O(3) quantum rotors on the rectangular lattice

Each site of the infinite rectangular lattice has a unit vector n with 3 components, whose squared angular momentum L² has levels l(l + 1). A site has 2 horizontal bonds and 2 vertical bonds.
H = ½ Σ L_i² − 0.2 Σ_horizontal n_i·n_j − 0.4 Σ_vertical n_i·n_j.
Bound the ground-state energy per site, e.

Bounds are rounded outwards (lower ones down, upper ones up). Gaps come from the printed bounds.

Write the coupling as −0.6n·γn, where the matrix γ has 1/6 on horizontal bonds and 1/3 on vertical bonds. Then −1 ≤ γ ≤ 1, and dropping L² gives e ≥ −0.6. Next give each bond the share |γ_ij| of its ends' kinetic energy. Its ground state is rotation invariant, and there it is |γ_ij| times the pendulum L² − 1.2 cos θ, with cos θ = n_i·n_j, which is tridiagonal on the zonal harmonics C_l, since cos θ C_l = ((l + 1)C_(l+1) + l C_(l−1))/(2l + 1). Its off-diagonal entries are negative, so putting any positive numbers in place of the C_l bounds it by the least ratio of a row's value to its C_l. Successive ratios C_l/C_(l−1) = 0.186, 0.0873, 1, 1, … give at least −0.2235. The shares add up to ½ per site, so e ≥ −0.112.

Completing a square gives L_i² ≥ div F_i − F_i² for any tangent field F_i. For a matrix B = b(γ), let F_i be the part of (Bn)_i tangent to the sphere, and s = n_i·(Bn)_i. Then L_i² ≥ 2(B_ii − s) + s² − (Bn)_i², and s² − 2s ≥ −1. What is left of H is a quadratic form in unit vectors, which its extreme eigenvalue bounds, so
e ≥ tr b − 1/2 − ½ max(b² + 1.2γ),
with the trace taken per site and the maximum over −1 ≤ γ ≤ 1. Closed walks, with steps u = 1/6 and v = 1/3, give tr γ² = 2u² + 2v² = 5/18, tr γ⁴ = 6u⁴ + 24u²v² + 6v⁴ = 11/72 and tr γ⁶ = 20u⁶ + 180u⁴v² + 180u²v⁴ + 20v⁶ ≈ 0.105, while tr γ = tr γ³ = tr γ⁵ = 0.
b = 1.205 − 0.498γ has tr b = 1.205 and b² + 1.2γ = 1.452025 − 0.00018γ + 0.248004γ² ≤ 1.7003, so e ≥ −0.146.
b = 1.208 − 0.532γ − 0.154γ² has tr b ≈ 1.16522 and b² + 1.2γ = 1.459264 − 0.085312γ − 0.08904γ² + 0.163856γ³ + 0.023716γ⁴ ≤ 1.4728, so e ≥ −0.072.
b = 1.187 − 0.505γ − 0.151γ² − 0.074γ³ has tr b ≈ 1.14506 and b² + 1.2γ = 1.408969 + 0.00113γ − 0.103449γ² − 0.023166γ³ + 0.097541γ⁴ + 0.022348γ⁵ + 0.005476γ⁶ ≤ 1.409, so e ≥ −0.060.
The spherical model's b = √(1.32 − 1.2γ) has tr b ≥ 1.1086 by Gauss quadrature, so e ≥ −0.052.

From above, independent rotors with |ψ|² = exp(κ cos θ) have ⟨cos θ⟩ = m(κ) = coth κ − 1/κ and energy ¼κm − 0.6m². No κ that was tried goes below 0. Let h = 1.2γn. The Jastrow state |ψ|² = exp(½β Σ n·h) has, by parts, the energy (¼β − ½)⟨n·h⟩. Take β = 0.92. Given the neighbours, n·h has the mean |h|m(β|h|). As m(x)/x falls, |h| ≤ 1.2, and ⟨h²⟩ ≥ 0.4 by Griffiths' inequality, ⟨n·h⟩ ≥ (1/3)m(1.104) ≥ 0.1137, and e ≤ −0.030.

The table collects the lower bounds, by the degree of b. Gaps to −0.030 are relative to the best trial state's |e|, 0.030.
method | e ≥ | gap | seconds
single bonds | −0.112 | 273% | –
degree 1 | −0.146 | 387% | 0.01
degree 2 | −0.072 | 140% | 0.01
degree 3 | −0.060 | 100% | 0.01
degree 5 | −0.053 | 77% | 0.02
degree 8 | −0.052 | 73% | 0.04
square root | −0.052 | 73% | 0.1
So −0.052 ≤ e ≤ −0.030. Second-order perturbation theory gives −(0.04 + 0.16)/6 ≈ −0.033, which isn't excluded. Spin waves give −0.6 + 1.045 ≈ 0.45, above a trial state.
The structure factor S(k) averages to n² = 1 over the zone. For k ≠ 0, reflection positivity caps each component's susceptibility at 1/ε, with ε = 1.2(1 − γ(k)), and its double commutator with H is 2/3. So S(k) ≤ ½√(6/ε), whose average is at most ½√6 × 1.2. That is 1.47, which doesn't prove long-range order.

With the coupling scaled, and the better lower bound's gap relative to the size of the upper bound:
factor | e ≥ (bonds) | e ≥ (square root) | e ≤ | state | gap
1/8 | −0.001875 | −0.000782 | −0.000520 | Jastrow | 50%
1/4 | −0.00748 | −0.00313 | −0.00207 | Jastrow | 51%
1/2 | −0.0294 | −0.0126 | −0.0081 | Jastrow | 56%
2 | −0.381 | −0.223 | −0.104 | Jastrow | 114%
4 | −1.116 | −0.811 | −0.606 | product | 34%
16 | −6.76 | −5.93 | −5.60 | product | 5.9%